³⁶Cl in the s1/2–d3/2 shell model with pairing and quadrupole forces

³⁶Cl is modelled as three protons and five neutrons outside an inert ²⁸Si core, in the finite basis of the orbits 1s1/2 and 0d3/2 at ε = 0 and 1.3 MeV. They interact only through isovector pairing of time-reversed states, with G = 0.6 MeV (so that a J = 0 pair in one orbit gains (j + ½)G), and the force −0.12 MeV·(r₁r₂/b²)² P₂(cos θ₁₂) between distinct nucleons, for oscillator orbitals of length b. Bound the ground-state energy E, the lowest of 28 levels.

Bounds are rounded outwards (lower ones down, upper ones up). Gaps come from the printed numbers.

Diagonal elements of the interaction V, in MeV:
s1/2–s1/2, J = 0, 1: −0.60, 0
s1/2–d3/2, J = 1, 2: −0.24, −0.05 (T = 0) and 0.24, 0.05 (T = 1)
d3/2–d3/2, J = 0…3: −1.49, −0.06, 0.18, −0.06
Between J = 0 pairs in s1/2, d3/2, V ≈ [−0.60, −1.19; −1.19, −1.49].

Average over all determinants of protons (s1/2)² (d3/2)¹, neutrons (s1/2)² (d3/2)³. Pair counts times means of the unrounded V, isospin 0 then 1, are 3·0 + 3·(−0.600) for s1/2–s1/2, 4·(−0.120) + 12·0.120 for s1/2–d3/2 and 1.875·(−0.059) + 4.125·(−0.102) for d3/2–d3/2. With Σε = 5.2, this centroid gives E ≤ 3.83.

H is the sum over 28 pairs of V + (ε₁ + ε₂)/7, whose lowest eigenvalues, with their (J, T), are at least −2.078 (0, 1), −0.278 (1, 0), −0.009 (1, 0) and 0.137 (2, 0). So E ≥ 28·(−2.078) ≥ −58.19. By Yang's bound one pair state holds at most 8·6/(2·12) = 2 pairs, so filling the multiplets gives E ≥ 6·(−2.078) + 6·(−0.278) + 6·(−0.009) + 10·0.137 ≥ −12.82.

Minimizing ⟨H⟩ over two-body density matrices that obey necessary conditions gives a lower bound. Coupled to good angular momentum, the matrix has 15 entries, with ⟨T²⟩ ≥ 2. D, Q and G require ⟨O†O⟩ ≥ 0 for O = aa, a†a† and a†a, and T1 and T2 require ⟨O†O + OO†⟩ ≥ 0 for a†a†a† and a†a†a, in blocks labelled by the rank and isospin of O. Where a row's optimum clearly violates a block not yet imposed, one is named. The last row gives up isospin averaging, to fix exactly Z = 3 valence protons.
conditions | blocks, largest size | E ≥ | gap | violated eigenvalue | time
D | 6, 3 | −58.18 | 6293% | G(1, 0): −4.7 | 10 ms
DQ | 12, 3 | −8.16 | 1136% | G(1, 0): −0.80 | 20 ms
DG | 14, 4 | 0.33 | 261% | Q(1, 0): −0.12 | 30 ms
DQG | 20, 4 | 0.56 | 237% | T2(1/2, 1/2): −0.031 | 40 ms
+T1 | 27, 5 | 0.56 | 237% | T2(1/2, 1/2): −0.031 | 40 ms
+T2 | 36, 17 | 0.75 | 218% | – | 90 ms
+sharp Z | 40, 33 | 2.48 | 39% | – | 0.2 s
From above, Hartree–Fock (0.2 s) gives 3.66 and diagonalization (28 states, 7 ms) gives 2.86. So 2.48 ≤ E ≤ 2.86 MeV, with the lower bound from the +sharp Z row, whose own certificate isn't printed. Gaps to that upper bound are shares of 0.97 MeV, the trial state's gain below the centroid.

In the trial state, the DQG certificate's squares make up its gap of 2.30 MeV (G 93%, Q 7%). Of its 8 G blocks, these matter most. Listed, from unrounded values, are the lowest eigenvalue at the DQ optimum, the MeV lost if the block is dropped, its squares' value in the trial state, and the main transitions in its leading square.
block | eigenvalue | loss | value | transitions
(1, 0) | −0.80 | 2.3 | 0.87 | 52% d3/2→s1/2, 37% s1/2→s1/2, 11% s1/2→d3/2
(3, 0) | −0.80 | 1.1 | 1.10 | 100% d3/2→d3/2
(2, 0) | −0.55 | 0.24 | 0.16 | 79% d3/2→s1/2, 21% s1/2→d3/2

The orbits' occupations (uncertified), and the number of pairs in the fullest J = 0 isotriplet, with I the total spin:
optimum | s1/2 | d3/2 | pairs | ⟨I²⟩
DQ | 3.21 | 4.79 | 6.88 | −25.2
DQG | 3.58 | 4.42 | 3.04 | 0.0
+T1 | 3.58 | 4.42 | 3.04 | 0.0
+T2 | 3.63 | 4.37 | 2.97 | 0.04
Hartree–Fock | 3.97 | 4.03 | 2.96 | 6.0
diagonalization | 3.80 | 4.20 | 2.84 | 6.0

The lowest level of each of these spins, with the same H, has these two lower bounds and upper bound:
I | DQG | +T2, proton number fixed exactly | E ≤
0 | 0.56 | 2.92 | 3.14
1 | 0.78 | 2.53 | 3.65
2 | 1.24 | 2.71 | 2.86
3 | 2.61 | 3.77 | 3.84
4 | 5.19 | 6.03 | 6.04
These figures can't order I = 1 against I = 2. Above the I = 2 level, I = 0 lies at 0.06 to 0.43, I = 3 lies at 0.91 to 1.13 and I = 4 lies at 3.17 to 3.33 MeV.